³⁴Cl in the d5/2–s1/2–d3/2 shell model with pairing and quadrupole forces, spin 0

³⁴Cl is modelled as nine protons and nine neutrons outside an inert ¹⁶O core, in the finite basis of the orbits 0d5/2, 1s1/2 and 0d3/2 at ε = 0, 0.9 and 5.1 MeV. They interact only through isovector pairing of time-reversed states, with G = 0.5 MeV (so that a J = 0 pair in one orbit gains (j + ½)G), and the force −0.4 MeV·(r₁r₂/b²)² P₂(cos θ₁₂) between distinct nucleons, for oscillator orbitals of length b. Bound E, the lowest of the 287 levels with spin I = 0.

Bounds are rounded outwards (lower ones down, upper ones up). Gaps come from the printed numbers, and each set of other percentages is rounded to sum to 100%, counting any unlisted rest.

Diagonal elements of the interaction V, in MeV:
d5/2–d5/2, J = 0…5: −2.62, −0.74, −0.11, 0.46, 0.56, −0.40
d5/2–s1/2, J = 2, 3: 0.16, −0.80 (T = 0) and −0.16, 0.80 (T = 1)
d5/2–d3/2, J = 1…4: −0.87, 0.30, 0.43, −0.40 (T = 0) and −0.70, −0.08, 0.80, −0.16 (T = 1)
s1/2–s1/2, J = 0, 1: −0.50, 0
s1/2–d3/2, J = 1, 2: −0.80, −0.16 (T = 0) and 0.80, 0.16 (T = 1)
d3/2–d3/2, J = 0…3: −1.98, −0.20, 0.59, −0.20
Between J = 0 pairs in d5/2, s1/2, d3/2, V ≈ [−2.62, −2.25, −1.57; −2.25, −0.50, −1.84; −1.57, −1.84, −1.98].

Average over all determinants of protons (d5/2)⁶ (s1/2)² (d3/2)¹, neutrons (d5/2)⁶ (s1/2)² (d3/2)¹. Pair counts times means of the unrounded V, isospin 0 then 1, are 21·(−0.160) + 45·0.124 for d5/2–d5/2, 12·(−0.400) + 36·0.400 for d5/2–s1/2, 6·(−0.070) + 18·0.070 for d5/2–d3/2, 3·0 + 3·(−0.500) for s1/2–s1/2, 2·(−0.400) + 6·0.400 for s1/2–d3/2 and (5/8)·(−0.196) + (3/8)·0.160 for d3/2–d3/2. With Σε = 13.8, this centroid, taken without regard to spin, is 26.50.

H is the sum over 153 pairs of V + (ε₁ + ε₂)/17, whose lowest eigenvalues, with their (J, T), are at least −5.374 (0, 1), −2.435 (1, 0), −1.773 (3, 0), −1.668 (2, 1), −1.596 (2, 0), −1.486 (1, 0) and −0.522 (2, 1). So E ≥ 153·(−5.374) ≥ −822.23. By Yang's bound one pair state holds at most 18·8/(2·24) = 3 pairs, so filling the multiplets gives E ≥ 9·(−5.374) + 9·(−2.435) + 21·(−1.773) + 45·(−1.668) + 15·(−1.596) + 9·(−1.486) + 45·(−0.522) ≥ −243.38.

Minimizing ⟨H⟩ over two-body density matrices that obey necessary conditions gives a lower bound. Coupled to good angular momentum, the matrix has 63 entries, with ⟨I²⟩ = 0. D, Q and G require ⟨O†O⟩ ≥ 0 for O = aa, a†a† and a†a, and T1 and T2 require ⟨O†O + OO†⟩ ≥ 0 for a†a†a† and a†a†a, in blocks labelled by the rank and isospin of O. Where a row's optimum clearly violates a block not yet imposed, one is named.
conditions | blocks, largest size | E ≥ | gap | violated eigenvalue | time
D | 10, 5 | −525.03 | 7167% | G(1, 0): −20 | 30 ms
DQ | 20, 5 | −16.07 | 461% | G(1, 0): −1.6 | 40 ms
DG | 22, 8 | −0.91 | 261% | Q(2, 0): −0.23 | 0.1 s
DQG | 32, 8 | 12.58 | 83% | T2(1/2, 1/2): −0.090 | 60 ms
+T1 | 45, 22 | 12.61 | 83% | T2(1/2, 1/2): −0.087 | 0.2 s
+T2 | 60, 66 | 15.78 | 41% | – | 1 s
From above, diagonalization (6,116 states, 1 s) gives 18.91. So 15.78 ≤ E ≤ 18.91 MeV, with the lower bound from the +T2 row, whose own certificate isn't printed. Gaps to that upper bound are shares of 7.59 MeV, the trial state's gain below the centroid.

In the trial state, the DQG certificate's squares make up its gap of 6.33 MeV (G 84%, Q 16%). Of its 12 G blocks, these matter most. Listed, from unrounded values, are the lowest eigenvalue at the DQ optimum, the MeV lost if the block is dropped, its squares' value in the trial state, and the main transitions in its leading square (where that is well determined).
block | eigenvalue | loss | value | transitions
(0, 1) | −0.36 | 5.1 | 1.69 | 42% d5/2→d5/2, 35% d3/2→d3/2, 23% s1/2→s1/2
(1, 0) | −1.61 | 3.6 | 0.56 | –
(1, 1) | −0.37 | 1.3 | 1.93 | 59% d3/2→d5/2, 17% d5/2→d5/2, 14% s1/2→s1/2
(2, 0) | −1.31 | 0.96 | 0.54 | 36% d3/2→d5/2, 19% s1/2→d5/2, 14% d3/2→s1/2
(3, 0) | −1.07 | 0.52 | 0.41 | 73% d3/2→d3/2, 17% s1/2→d5/2, 6% d5/2→s1/2
(5, 0) | −0.11 | 0.064 | 0.10 | 100% d5/2→d5/2
(2, 1) | −0.22 | 0.0085 | 0.08 | 43% d3/2→d5/2, 30% s1/2→d5/2, 21% d3/2→s1/2

The orbits' occupations (uncertified), and the number of pairs in the fullest J = 0 isotriplet:
optimum | d5/2 | s1/2 | d3/2 | pairs
DQ | 9.75 | 2.39 | 5.86 | 12.34
DQG | 10.67 | 2.66 | 4.66 | 4.20
+T1 | 10.61 | 2.69 | 4.70 | 4.22
+T2 | 11.03 | 2.85 | 4.12 | 3.59
diagonalization | 11.08 | 2.94 | 3.97 | 3.36

The lowest level of each of these spins, with the same H, has these two lower bounds and upper bound:
I | DQG | +T2 | E ≤
0 | 12.58 | 15.78 | 18.91
1 | 12.87 | 15.91 | 22.02
2 | 13.50 | 16.62 | 21.45
3 | 14.48 | 17.76 | 22.53
4 | 15.84 | 19.34 | 24.44
5 | 17.61 | 21.35 | 25.28
6 | 19.78 | 23.81 | 28.86
These figures can't order I = 1, 2 or 3 against I = 0. Above the I = 0 level, I = 4 lies at 0.43 to 8.66, I = 5 lies at 2.44 to 9.50 and I = 6 lies at 4.90 to 13.08 MeV.